The kinetic energy of H₂NO from energy bounds alone

H₂NO is planar (yz), with N–O in that order along the twofold axis z. It has N–H = 1.02 Å, N–O = 1.27 Å and ∠HNO = 121°. Ĥ is the Coulomb Hamiltonian of 9 electrons (8 more are frozen) in 8 orbitals: 1b₂² 5a₁² 1b₁² 2b₂² 2b₁¹ of Hartree–Fock (ROHF) in cc-pVDZ, and the 3 virtual combinations closest to the STO-3G space. Its rounded integrals define a finite-basis problem, not the continuum one. Energies are in mEh, with totals counted from E(ROHF) = −130.397 Eh. The spin-averaged Fock levels are 1b₂ −741 (53% on N), 5a₁ −658 (65% on O), 1b₁ −548 (74% on N), 2b₂ −467 (82% on O), 2b₁ −120 (75% on O), 6a₁ 489 (55% on H), 3b₂ 637 (56% on H) and 7a₁ 699 (52% on N). Percentages are uncertified weights of orbitals on sets of like atoms and, below, of vectors in excitations i → a of the ROHF determinant (only the largest are listed).

ψ is the lowest of 580 ²B₁ states (in C₂v), and A is the kinetic energy, ½Σp² over the 9 active electrons (in Eh). Operators are projected on these states. Enclose ⟨A⟩ in ψ from the concavity of the lowest energy of Ĥ + λA, using a sharp floor under the second level and these trial states, found anew at each λ in fixed orbitals: configuration interaction truncated by excitation rank. Bounds are rounded outwards. Widths are taken from the printed bounds; other table entries, intermediate steps and diagnostics use unrounded values.

As exceptions, the worked example's bounds on ⟨A⟩, its δ, each λ* and ratios quoted in the text come from the printed numbers. The Ritz bound U is rounded up, and Temple's L down.

Shell by shell, ROHF gives 2×1.438 (1b₂) + 2×2.293 (5a₁) + 2×1.677 (1b₁) + 2×2.313 (2b₂) + 2.607 (2b₁) ≈ 18.05. A's spectrum lies between A₋ = 16.1 and A₊ = 29.1. With ψ as a trial state, the lowest ²B₁ level of Ĥ + λ(A − 18) obeys E₀(λ) ≤ E₀(0) + λ(⟨A⟩ − 18). So ⟨A⟩ is enclosed by a Ritz bound U ≥ E₀(0) and Temple's L = E − σ²/(β − E) ≤ E₀(±λ), where E and σ are a trial state's mean energy and spread. β is the second level (at λ = 0, 90% 1b₁ → 2b₁) rounded down, and is proved by an untimed Cholesky factorization after lifting the lowest state. λ is in mEh per Eh.

CISDT (244 functions) has U = −53.8. At λ = 100, L = −61.73 − 46.709²/(296 + 61.73) ≈ −67.9, so ⟨A⟩ ≥ 18 + (−67.9 + 53.8)/100 ≈ 17.85. At λ = −50, L = −67.13 − 57.722²/(163 + 67.13) ≈ −81.7, so ⟨A⟩ ≤ 18 + (−53.8 + 81.7)/50 ≈ 18.56.
λ | E | σ | β | L | ⟨A⟩
−200 | −211.5 | 73.1 | −68 | −248.7 | ≤ 18.98
−100 | −95.2 | 61.5 | 99 | −114.8 | ≤ 18.61
−50 | −67.1 | 57.7 | 163 | −81.7 | ≤ 18.56
−20 | −57.6 | 55.5 | 197 | −69.7 | ≤ 18.80
−10 | −55.5 | 54.8 | 207 | −67.0 | ≤ 19.32
0 | −53.9 | 54.1 | 217 | −64.7 | –
20 | −52.1 | 52.6 | 236 | −61.7 | ≥ 17.60
50 | −52.7 | 50.3 | 261 | −60.9 | ≥ 17.85
100 | −61.7 | 46.7 | 296 | −67.9 | ≥ 17.85
200 | −104.0 | 40.6 | 343 | −107.7 | ≥ 17.73

Summed over excited states, the uncertified curvature −E₀″(0) is χ = 2×0.260²/272 (90% 1b₁ → 2b₁) + 2×0.451²/617 (58% 2b₂ → 3b₂) + 2×0.496²/754 (68% 5a₁ → 6a₁) + 2×0.846²/928 (31% 1b₂ → 3b₂) + … ≈ 0.00485. If the uncertainty δ = U − L(0) = 10.9 and χ stayed constant, ±λ would give a width of 2δ/λ + χλ, which is least, 0.65, at λ* = √(21.8/0.00485) ≈ 67. Of the actual 0.71, rounding aside, about 50% comes from curvature, 46% from the errors of L and the rest from the error of U. Upper bounds E cannot replace L: doing so at λ = ±1 would claim [18.1336, 18.1385], and miss the true 18.1400.

For each trial space, trying round λ in a range set by λ*, the excitation gap and A's spread, and with the width in units of 0.0911, the distance from ROHF's 18.0489 to the uncertified true 18.1400:
trial | dimension | ms each | δ | λ* | best λ tried | lower | upper | width
ROHF | 1 | <0.1 | 430 | 420 | 200, −100 | A₋ | A₊ | 140
CIS | 10 | 0.2 | 430 | 420 | 200, −100 | 16.5 | 24.9 | 92
CISD | 74 | 0.5 | 16 | 81 | 100, −50 | 17.77 | 18.76 | 11
CISDT | 244 | 3 | 11 | 67 | 100, −50 | 17.85 | 18.56 | 7.8
CISDTQ | 454 | 11 | 0.20 | 9.1 | ±10 | 18.097 | 18.186 | 0.98
CISDTQ5 | 560 | 20 | 0.022 | 3.0 | ±2 | 18.124 | 18.157 | 0.36
CISDTQ56 | 579 | 22 | 0.00067 | 0.53 | ±0.5 | 18.1374 | 18.1426 | 0.057

From CISDT to CISDTQ56, δ shrinks 16000-fold and the width 140-fold. The ROHF value, 18.04894, is first excluded by CISDTQ, and CISDTQ56 proves that correlation in this space raises ⟨A⟩ by 0.0884 to 0.0937 Eh. Of the uncertified shift, 0.0911, changes of occupation (chiefly 5a₁ −0.027, 1b₁ −0.026, 2b₁ +0.024, 3b₂ +0.018 and 7a₁ +0.023) supply 0.0958. The other −0.0047 is off-diagonal, A_pq times the density matrix, with its largest terms from 2b₂–3b₂ (2×0.679×(−0.0450) ≈ −0.061), 1b₁–2b₁ (2×0.207×0.0868 ≈ 0.036) and 1b₂–3b₂ (2×0.675×0.0115 ≈ 0.016).

Varying N–O, with new orbitals, CISDTQ56 gives:
N–O | ROHF value | β − U | δ | λ | lower | upper
1.10 Å | 18.608 | 376 | 0.00053 | ±0.5 | 18.6365 | 18.6412
1.27 Å | 18.049 | 272 | 0.00067 | ±0.5 | 18.1374 | 18.1426
1.50 Å | 17.507 | 178 | 0.00085 | ±0.5 | 17.6559 | 17.6619
1.70 Å | 17.223 | 118 | 0.0016 | ±1 | 17.4086 | 17.4171
2.00 Å | 17.005 | 61 | 0.0046 | ±1 | 17.287 | 17.302

So ⟨A⟩ falls at each step from 1.10 Å to 2.00 Å.